Onsager's lower bound for Xe¹⁰⁺

Xe¹⁰⁺ (ruthenium-like xenon) has 44 electrons and a fixed nucleus, with H = Σᵢ(−½∇ᵢ² − 54/rᵢ) + W (continuum, nonrelativistic, atomic units), where W sums 1/rᵢⱼ over 946 pairs. Bound its lowest energy E by replacing W with a one-electron potential.

Bounds are rounded outwards (lower ones down, upper ones up). Gaps and percentages come from the printed numbers.

The Hartree–Fock determinant [Kr] 4d⁸ ³F gives E ≤ −7203. Its repulsion, 2413, is a spherical Hartree energy of 2587 less X = 174 for exchange and self-interaction. Dropping W leaves hydrogenic shells with 2, 8, 18 and 16 electrons, so E ≥ −54²(2/2 + 8/8 + 18/18 + 16/32) = −10206.

Smear each electron into a unit cloud ∝ exp(−|x − xᵢ|²/s²). By Newton's theorem two clouds repel by at most 1/rᵢⱼ, and the 44 clouds minus any screening charge σ have positive Coulomb energy, a square that we drop. If σ is a sum of Gaussians with charges q and radii a,

W ≥ Σᵢu(rᵢ) − D,  u(r) = Σq erf(r/√(a² + s²))/r − 1/(√(2π)s),  D = ΣΣqq′/√(π(a² + a′²)).

The electrons are now independent, so E is at least the sum of the 44 lowest levels of −½∇² − 54/r + u, less D. One Gaussian, with q = 36.1, a = 0.23 and s = 0.074, makes u = 36.1 erf(r/√0.058376)/r − 1/(0.074√(2π)) and D = 36.1²/(0.23√(2π)) ≤ 2260.46. Sturm counts bound the levels from below, per electron: 1s² −1295.78, 2s² −214.06, 2p⁶ −210.62, 3s² −50.09, 3p⁶ −45.94, 3d¹⁰ −36.33, 4s² −23.61, 4p⁶ −22.09, 4d⁸ −19.09, so E ≥ −5355.00 − 2260.46 ≥ −7616.

Mean radii run from 0.028 to 0.82, so let each electron take, at each r, the allowed s that makes u largest. Each row refits the parameters (the first four rows start from the later ones), and its gap is measured from −7203.

Gaussians in σ | total charge | allowed widths | E ≥ | gap | gap/X | seconds
1 | 36.1 | 0.074 | −7616 | 413 | 2.37 | 0.9
4 | 44 | 0.063 | −7514 | 311 | 1.79 | 1
4 | 44 | 0.038, 0.12 | −7419 | 216 | 1.24 | 1
4 | 44.06 | 0.033, 0.078, 0.21 | −7392 | 189 | 1.09 | 1
1 | 34.9 | all | −7526 | 323 | 1.86 | 0.6
2 | 41.3 | all | −7387 | 184 | 1.06 | 0.8
3 | 43.6 | all | −7369 | 166 | 0.954 | 2
4 | 43.9 | all | −7367 | 164 | 0.943 | 3

Of the first row's gap, more Gaussians alone remove 25%, free widths alone 22%, and both 60%.

With the single width 0.063, (q, a) = (1.4, 0.068), (5.1, 0.088), (17.6, 0.21), (19.9, 0.65) gives D ≤ 2405.41 and, per electron, the lower bounds 1s² −1271.92, 2s² −204.32, 2p⁶ −197.65, 3s² −49.47, 3p⁶ −45.26, 3d¹⁰ −35.76, 4s² −17.95, 4p⁶ −16.38, 4d⁸ −13.37, so E ≥ −5107.62 − 2405.41 ≥ −7514.

The last row's (q, a) = (1.8, 0.028), (6, 0.081), (16.7, 0.22), (19.4, 0.64) gives D ≤ 2546.52 (the unrounded sum of self-energies near 46.2, 177, 506, 235 and cross terms near 142, 153, 61.5, 482, 204, 540). At a few radii, with one term for each Gaussian and the smeared electron's self-energy last, adding the terms as rounded:

r | best s | u(r) | screened charge 54 − ru
0.02 | 0.020 | 53 + 80 + 85 + 34 − 20 = 232 | 49.4
0.05 | 0.029 | 33.1 + 70.7 + 83.5 + 34.1 − 13.8 = 207.6 | 43.6
0.1 | 0.045 | 17.9 + 52.4 + 78.7 + 33.8 − 8.9 = 173.9 | 36.6
0.2 | 0.074 | 9.0 + 29.7 + 64.9 + 32.9 − 5.4 = 131.1 | 27.8
0.5 | 0.17 | 3.60 + 12.00 + 33.03 + 27.72 − 2.35 = 74.00 | 17.0
1 | 0.35 | 1.80 + 6.00 + 16.69 + 18.38 − 1.14 = 41.73 | 12.3
2 | 0.83 | 0.90 + 3.00 + 8.34 + 9.63 − 0.48 = 21.39 | 11.2

Its lowest levels, beside those of the bare nucleus:

subshell | electrons | −54²/2n² | level ≥ | running sum
1s | 2 | −1458 | −1232.87 | −2465.74
2s | 2 | −365 | −195.53 | −2856.80
2p | 6 | −365 | −185.47 | −3969.62
3s | 2 | −162 | −46.23 | −4062.08
3p | 6 | −162 | −41.80 | −4312.88
3d | 10 | −162 | −33.34 | −4646.28
4s | 2 | −91.1 | −13.77 | −4673.82
4p | 6 | −91.1 | −12.11 | −4746.48
4d | 8 | −91.1 | −9.15 | −4819.68

So E ≥ −4819.68 − 2546.52 ≥ −7367, and the gap of 164 is 2.3% of the upper bound's size and 6.8% of the repulsion. Deleting each Gaussian in turn, without refitting, costs 46, 230, 647 and 257.

Evaluating each step in the determinant splits the gap (uncertified):

source | first row | last row
smearing | 181 | 71
square: clouds about their spherical mean | 128 | 90
square: that mean minus σ | 90 | 1
the rest: orbital relaxation, mesh and rounding | 14 | 2

The hole energy, u minus the potential of σ, stands in for exchange. Per electron:

orbital | ⟨r⟩ | s there | exchange | hole energy | ratio
1s | 0.028 | 0.022 | −18.7 | −28.4 | 1.5
2s | 0.12 | 0.051 | −7.39 | −12.9 | 1.7
2p | 0.10 | 0.045 | −7.29 | −14.4 | 2.0
3s | 0.32 | 0.11 | −3.48 | −6.28 | 1.8
3p | 0.31 | 0.11 | −3.33 | −6.54 | 2.0
3d | 0.28 | 0.097 | −3.09 | −6.78 | 2.2
4s | 0.73 | 0.25 | −1.52 | −2.86 | 1.9
4p | 0.76 | 0.26 | −1.37 | −2.80 | 2.0
4d | 0.82 | 0.28 | −1.12 | −2.58 | 2.3

Summed over the determinant's electrons, hole energies overshoot exchange by 19, 54, 62 and 23 in shells n = 1, 2, 3 and 4. The gap is 19 times the 4d orbital's binding energy, 8.59, far too coarse for ionization energies.